Quantum energy of scalar vibrations on the dice lattice with two types of bond at T = 1/4

The infinite dice lattice has sites A, B and C in each cell (r₁,r₂). With a bare letter meaning cell 0, the bonds of type 1 are the translates of A–B, A–B(−1,0), B–C and B–C(−1,0); those of type 2 are the translates of A–B(0,−1) and B–C(0,−1). Each site has one displacement u, with mass 1. Bonds have energy ½κ(u − u′)², with κ = 2 on type 1 and 1 on type 2. With ħ and Boltzmann's constant 1, bound W, the excess of the quantum over the classical mean energy per mode.

Bounds are rounded outwards (lower ones down, upper ones up), and the gaps between them come from the printed numbers.

W is the mean of g = T(y coth y − 1), y = 2√x, over the eigenvalues x = ω² of D, the matrix of force constants. As a sum of 2Tx/(x + ν²) over Matsubara frequencies ν, g(x) has derivatives of alternating sign. The absolute entries of D map the site weights (1, 2, 1) to (15, 30, 15), at most 15 times as much, so x ≤ 15.

Summing the squares in a row of Dᵏ gives the diagonal of D²ᵏ.
At A and C, D²: 5² + 2×2² + 1² = 34; D⁴: 34² + 2×30² + 15² + 8² + 6×4² + 4×2² + 1² = 3358; D⁶: 2×406² + 305² + 209² + 160² + 6×80² + 4×40² + 20² + 5×16² + 2×8² + 2×4² = 538618.
At B, D²: 10² + 4×2² + 2×1² = 118; D⁴: 118² + 4×30² + 2×15² + 2×8² + 4×4² = 18166; D⁶: 1450² + 4×406² + 2×209² + 2×200² + 4×100² + 10×16² + 4×8² + 4×4² = 2972086; D⁸: 18166² + 4×5430² + 2×3720² + 2×2895² + 4×1908² + 10×480² + 4×240² + 4×120² + 6×64² + 2×32² + 4×16² = 509563510.

For k = 0, 1, …, the moments mₖ = ⟨xᵏ⟩ begin 1, 20/3, 62, 2060/3, 8294, 313700/3, 1349774, 53078780/3. The means of (15 − x)xᵏ begin 25/3, 38, 730/3, 2006, 59530/3, 218726.

A Gauss, Radau or Lobatto rule replaces the spectrum by a few weighted nodes with the same moments up to order K, fixing none, one or both ends of x's range as nodes. The others are the roots of a polynomial that is orthogonal under the weight which vanishes at those ends. The rule integrates a Hermite interpolant of g, whose remainder has one sign, so rules with a node at 0 give lower bounds and the others upper bounds.
K = 1: Lobatto gives (5/9) g(0) + (4/9) g(15), so W ≥ 0.749.
   Gauss gives g(20/3), so W ≤ 1.042.
K = 2: Radau gives (79/279) g(0) + (200/279) g(93/10), so W ≥ 0.913.
   Radau gives (625/783) g(114/25) + (158/783) g(15) ≈ 0.6530 + 0.3403, so W ≤ 0.994.
K = 3: Lobatto gives 0.1599 g(0) + 0.6903 g(365/57) + 0.1498 g(15) ≈ 0 + 0.7009 + 0.2526, so W ≥ 0.953.
   Gauss, from the roots of 79x² − 1230x + 3302, gives 0.6289 g(3.448) + 0.3711 g(12.12) ≈ 0.4274 + 0.5532, so W ≤ 0.981.
K = 4: Radau, from the roots of 1651x² − 28620x + 96113, gives 0.07985 g(0) + 0.6192 g(4.555) + 0.30095 g(12.780) ≈ 0 + 0.5062 + 0.4627, so W ≥ 0.9689.
   Radau, from the roots of 2627x² − 33615x + 76576, gives 0.53158 g(2.9651) + 0.37449 g(9.8309) + 0.093926 g(15) ≈ 0.3257 + 0.4935 + 0.1584, so W ≤ 0.9776.
K = 5: Lobatto, from the roots of 2393x² − 37395x + 113134, gives 0.061326 g(0) + 0.58647 g(4.1023) + 0.294150 g(11.5245) + 0.058058 g(15) ≈ 0 + 0.44766 + 0.42575 + 0.09791, so W ≥ 0.9713.
   Gauss, from the roots of 1535x³ − 32652x² + 183445x − 252576, gives 0.310703 g(2.05741) + 0.42937 g(6.0971) + 0.2599 g(13.12) ≈ 0.14660 + 0.42282 + 0.40572, so W ≤ 0.9752.
K = 6: Radau, from the roots of 13155x³ − 343126x² + 2669385x − 5849438, gives 0.05030 g(0) + 0.527013 g(3.70563) + 0.21476 g(8.9094) + 0.207924 g(13.4683) ≈ 0 + 0.37596 + 0.26683 + 0.32955, so W ≥ 0.9723.
   Radau, from the roots of 17345x³ − 318599x² + 1428490x − 1386112, gives 0.17554 g(1.3434) + 0.510842 g(4.91022) + 0.270946 g(12.1147) + 0.04267 g(15) ≈ 0.05984 + 0.43844 + 0.40379 + 0.07196, so W ≤ 0.9741.

Gaps are relative to the last row's midpoint, W ≈ 0.973, and some odd K are skipped.
K | W ≥ | W ≤ | gap/W
6 | 0.9723 | 0.9741 | 0.18%
7 | 0.97298 | 0.97372 | 0.076%
8 | 0.97334 | 0.97362 | 0.029%
10 | 0.973437 | 0.973493 | 0.0058%
12 | 0.9734671 | 0.9734766 | 0.00098%
14 | 0.9734705 | 0.9734724 | 0.00020%
15 | 0.97347106 | 0.97347190 | 8.6×10⁻⁵%
These rules and 20 exact moments took 0.09 s. The Wigner–Kirkwood series begins 20/9 − 248/45 + 13184/567 − 530816/4725 ≈ −92.38, with growing terms. Over a range of T, K = 8 gives:
T | W ≥ | W ≤
1 | 0.486941 | 0.486942
1/2 | 0.758673 | 0.758676
1/4 | 0.97334 | 0.97362
1/8 | 1.0939 | 1.0960
1/16 | 1.1548 | 1.1585

Taking diagonal elements on A alone, with moments 1, 5, 34, 305, 3358, 41405, …, bounds its kinetic energy per coordinate: 0.53738315 ≤ ⟨p²/2m⟩ ≤ 0.53738346, where classically it is 1/8.